A band-filling lower bound for the attractive Hubbard model on the two-leg ladder at n = 3/4

Spin-½ electrons move on an infinite one-dimensional lattice with sites A and B in each cell. Each cell's bonds, with the far end's cell offset in brackets, are of two types:
  α (legs): A–A(1), B–B(1), with t = 1
  β (rungs): A–B, with t = 0.7
Each site has three bonds.

  H = −Σ_bonds t T_ij + Σ_sites U d_i,

with T_ij = Σ_σ (c†_iσ c_jσ + h.c.), n_i = n_i↑ + n_i↓ and d_i = n_i↑ n_i↓. Here U = −3. There are n = 3/4 electrons per site, or 3/2 per cell, and e is the ground-state energy per site. How well does Pauli's principle for the Hubbard operators bound e?

Bounds are rounded outwards (lower ones down, upper ones up). Gaps and percentages come from the printed numbers.

All sites are equivalent, so a ground state averaged over lattice symmetries and spin rotations has ⟨n_iσ⟩ = 3/8. Split c_σ into ξ_σ = c_σ(1 − n_−σ) and η_σ = c_σ n_−σ. Their mean anticommutators are 5/8 and 3/8, with no cross term. On a site Σ_σ η†η = 2d and ξ†η = 0, so for any μ and λ, H − μN is a quadratic form in (ξ, η). Each level ε of the hopping matrix gives it the block [[ε − μ, ε − λ], [ε − λ, ε − μ − 1.5]]. Since 0 ≤ A†A ≤ {A, A†} for any sum A of these operators, the matching block of occupations lies between 0 and diag(5/8, 3/8). Its least energy f is the sum of the negative eigenvalues of that diagonal matrix times the form's block. They solve E² − τE + D = 0, with τ the product's trace and D its determinant. With both spins,
  e ≥ 0.75μ + 2 avg f(ε),
where avg is the mean over the levels.

At wave number k the levels solve ε² + (4 cos k)ε + 1.51 + 2 cos 2k = 0. Let w sum the products of t over the walks of j steps from A to each site. By j:
    1: 1 on A(−1), A(1); 0.7 on B. Σw² = 2.49.
    2: 2.49 on A; 1.4 on B(−1), B(1); 1 on A(−2), A(2). Σw² = 12.1201.
    3: 4.543 on B; 4.47 on A(−1), A(1); 2.1 on B(−2), B(2); 1 on A(−3), A(3). Σw² = 71.420649.
    4: 12.1201 on A; 9.772 on B(−1), B(1); 6.94 on A(−2), A(2); 2.8 on B(−3), B(3); 1 on A(−4), A(4). Σw² ≈ 451.89.
The moment M_j = avg ε^j is (−1)^j w at the start, and M_2j = Σw². So M_2 = 2.49, M_4 = 12.1201, M_6 = 71.420649 and M_8 ≈ 451.89, and odd ones vanish. Numbers marked ≈ are rounded from exact fractions, which the later steps use.

A site's |t| add up to 2.7, so x = ε/2.7 lies in [−1, 1], and any polynomial p(x) ≤ f there gives a bound. It suffices that p ≤ 0, p ≤ τ and p² − τp + D ≥ 0, which exact root isolation confirms. The mean of x^j is M_j/2.7^j, shown rounded where it is long.
  μ = −1.2, λ = −0.2: τ = ε + 0.6375, D = (15/128)ε − 0.09375, p = −1.068x² + 1.009x − 0.239, and −0.9 + 2(−0.239 − 1.068 × 83/243) gives e ≥ −2.1076.
  μ = −1.3, λ = −0.3: τ = ε + 0.7375, D = (15/128)ε − 21/256, p = 0.535x⁴ + 0.273x³ − 1.49x² + 0.801x − 0.12, and −0.975 + 2(−0.12 − 1.49 × 83/243 + 0.535 × 0.22806) gives e ≥ −1.9889.
  μ = −1.4, λ = −0.6: τ = ε + 0.8375, D = (3/128)ε − 15/128, p = 0.332x⁶ − 0.596x⁵ − 0.212x⁴ + 1.133x³ − 0.977x² + 0.433x − 0.129, and −1.05 + 2(−0.129 − 0.977 × 83/243 − 0.212 × 0.22806 + 0.332 × 0.18435) gives e ≥ −1.9498.
For the last, with each entry rounded from its exact value:
ε | τ | D | roots | f | p
−2.7 | −1.863 | −0.180 | −1.955, 0.092 | −1.955 | −1.956
−2.025 | −1.188 | −0.165 | −1.313, 0.125 | −1.313 | −1.348
−1.35 | −0.513 | −0.149 | −0.719, 0.207 | −0.719 | −0.721
−0.675 | 0.163 | −0.133 | −0.292, 0.455 | −0.292 | −0.316
0 | 0.838 | −0.117 | −0.122, 0.960 | −0.122 | −0.129
0.675 | 1.513 | −0.101 | −0.064, 1.577 | −0.064 | −0.065
1.35 | 2.188 | −0.086 | −0.038, 2.226 | −0.038 | −0.042
2.025 | 2.863 | −0.070 | −0.024, 2.887 | −0.024 | −0.025
2.7 | 3.538 | −0.054 | −0.015, 3.553 | −0.015 | −0.016

Upper bounds come from trial states. Uncorrelated sites, filled at random so as to minimize just the on-site terms, have energy −1.125. A BCS state (on-site pair amplitudes up to 0.30) gives e ≤ −1.7618. Matrix-product states of bond dimension 16, 40 and 100 give e ≤ −1.7846, −1.8142 and −1.8227. A gap is the distance from a lower bound to −1.8227, relative to the energy −1.125 + 1.8227 = 0.6977 gained over the uncorrelated sites.

Higher degrees use longer walks:
highest degree allowed | μ | λ | lower bound | gap | seconds
2 | −1.2 | −0.2 | −2.1076 | 41% | 0.2
4 | −1.3 | −0.3 | −1.9889 | 24% | 0.2
6 | −1.4 | −0.6 | −1.9498 | 18% | 0.2
8 | −1.37 | −0.51 | −1.9289 | 15% | 0.2
12 | −1.34 | −0.49 | −1.9238 | 14% | 0.3
16 | −1.34 | −0.49 | −1.9231 | 14% | 0.5
24 | −1.34 | −0.49 | −1.9228 | 14% | 0.8

Bounding the two parts of H separately gives −1.2679 for the free band (at degree 24) and −1.125 for the on-site term, or −2.3929 together, a gap of 82%. The table's last row closes 82% of that. With λ = μ, so that no multiple of ξ†η = 0 is added to H − μ Σ c†c, degree 24 gives −2.1915 in place of −1.9228.

Anderson's bound instead spreads one cell of H − μN over equivalent terms of an operator h on the sites A0 B0 A1 B1 A2 B2, numbered from 1, and takes its lowest level over all particle numbers. Sites are named by position, so B1 is site B of cell 1. The best weights, at μ = −2.09, round to
  h = −2(T_13 + T_24 + T_35 + T_46)/4 − 0.32(T_12 + T_56)/2 − 0.38 T_34 − 1.37(d_1 + d_2 + d_5 + d_6)/4 − 4.63(d_3 + d_4)/2 + 1.2(n_1 + n_2 + n_5 + n_6)/4 + 2.98(n_3 + n_4)/2.
With 0, 1, 2, … electrons the lowest levels are about 0.00, −0.23, −0.70, −0.67, −0.845, −0.78, −0.847, −0.56, −0.39, 0.36, 0.72, 1.76, 2.36. The proved minimum gives e ≥ [−0.8469 − 2.09 × 1.5]/2 ≥ −1.9910. A separate certificate, not shown, has less rounded coefficients, and its own minimum over all particle numbers gives −1.9904.
Below, n varies, and new upper bounds are from mean-field states.
n | separate parts | degree 24 | cluster | upper bound
1/4 | −1.0018 | −0.7582 | −0.7774 | −0.6904
1/2 | −1.7705 | −1.3898 | −1.4278 | −1.2680
3/4 | −2.3929 | −1.9228 | −1.9904 | −1.8227
1 | −2.8580 | −2.3604 | −2.4567 | −2.1780
The cluster never beats the degree-24 bound here.

Result: −1.9228 ≤ e ≤ −1.8227, a gap of 14%. The lower bound comes from band filling at degree 24, by a separate certificate that is not shown. The best mean-field energy found, −1.7618, is too high by 0.0609 to 0.1610.